A strict-correlation bound on the ground state of three electrons hopping on 8 sites of a simple cubic lattice

A finite lattice model has three spin-polarized electrons, at most one per site. The sites are A (0,1,0), B (0,2,0), C (1,2,0), D (1,0,1), E (0,1,1), F (1,1,1), G (0,2,1), H (1,2,1). The Coulomb pair energy 60/r is rounded to w = 60, 42, 35, 30, 27, 24 at squared distances r² = 1, 2, 3, 4, 5, 6. With n_i counting the particles on site i, the Hamiltonian is Ĥ = T + W, where W is the total repulsion and T hops with amplitude −t = −15 along the bonds AB, AE, BC, BG, CH, DF, EF, EG, FH, GH. E₀ is its lowest eigenvalue.

Bounds are rounded outwards (lower ones down, upper ones up). Gaps come from the printed numbers.

The pair energies are
   B  C  D  E  F  G  H
A 60 42 35 60 42 42 35
B    60 24 42 35 60 42
C       27 35 42 42 60
D          42 60 27 30
E             60 60 42
F                42 60
G                   60

Upper bounds. Without hopping, a best configuration (list of occupied sites) is BDH, with repulsion 24 + 42 + 30 = 96, so E₀ ≤ 96. A trial vector from diagonalizing 56 states gives E₀ ≤ 46.56, with ⟨n⟩ = A 0.44, B 0.27, C 0.41, D 0.80, E 0.25, F 0.18, G 0.20, H 0.44 (rounding makes them total 2.99). Gaps are relative to the 49.44 that hopping gains.

Lower bounds. For any potential u, Ĥ = (T + Σ u_i n_i) + (W − Σ u_i n_i). The first part describes free fermions, and is at least the sum of its lowest filled levels, which are rounded down here. The second is classical, and is at least its minimum over the 56 configurations.
1. Take u = 0. The filled levels sum to −40.31 − 19.56 − 15.00 = −74.87. The classical minimum is 96, at BDH (tied with CDG). So E₀ ≥ 21.13 (gap 51%).
2. Take the mean field of the trial occupations, Σ_{j≠i} w_ij ⟨n_j⟩, rounded and shifted: u = (35, 44, 34, 0, 54, 70, 49, 36). The filled levels sum to −3.96 + 4.53 + 23.22 = 23.79. The classical minimum is 137 − 168 = −31, at BEF. So E₀ ≥ −7.21 (gap 109%).
3. Maximize over u, which is Kohn–Sham theory with the strictly correlated functional, and round: u = (25, 21, 22, 0, 30, 27, 22, 23). The filled levels sum to −17.22 − 6.11 + 9.74 = −13.59. The classical minimum is 126 − 74 = 52, at ACF (tied with ADH, AFG, BDH, BEH, CDE and CDG). So E₀ ≥ 38.41 (gap 16%).

Before u is rounded, mixtures of the free ground states and of the classical minima share one density, A 0.41, B 0.30, C 0.34, D 0.76, E 0.26, F 0.24, G 0.24, H 0.47 (uncertified; rounding makes them total 3.02). The determinant of the filled levels is itself a trial state, with energy at most 48.5. The gap of 8.15 has two sources: the trial vector lies 1.46 above step 3's sum of levels and 6.69 above its classical minimum. Eight of the vector's likeliest configurations are
configuration | repulsion W | Σu | W − Σu above its minimum | probability
ADH | 35 + 35 + 30 = 100 | 48 | 0 | 0.150
ACD | 42 + 35 + 27 = 104 | 47 | 5 | 0.110
BDH | 24 + 42 + 30 = 96 | 44 | 0 | 0.102
CDE | 27 + 35 + 42 = 104 | 52 | 0 | 0.091
DEH | 42 + 30 + 42 = 114 | 53 | 9 | 0.069
CDG | 27 + 42 + 27 = 96 | 44 | 0 | 0.058
BCD | 60 + 24 + 27 = 111 | 43 | 16 | 0.056
ADG | 35 + 42 + 27 = 104 | 47 | 5 | 0.050

Changing the hopping, with u optimized anew and each gap relative to that hopping's gain:
t | E₀ ≥, with u = 0 | E₀ ≥, best u | E₀ ≤ | gap
1 | 91.0 | 93.73 | 95.47 | 328%
3 | 81.0 | 87.90 | 91.64 | 86%
10 | 46.0 | 60.48 | 67.36 | 24%
15 | 21.1 | 38.41 | 46.56 | 16%
30 | −53.8 | −32.50 | −22.55 | 8.4%
100 | −403.1 | −379.22 | −367.71 | 2.5%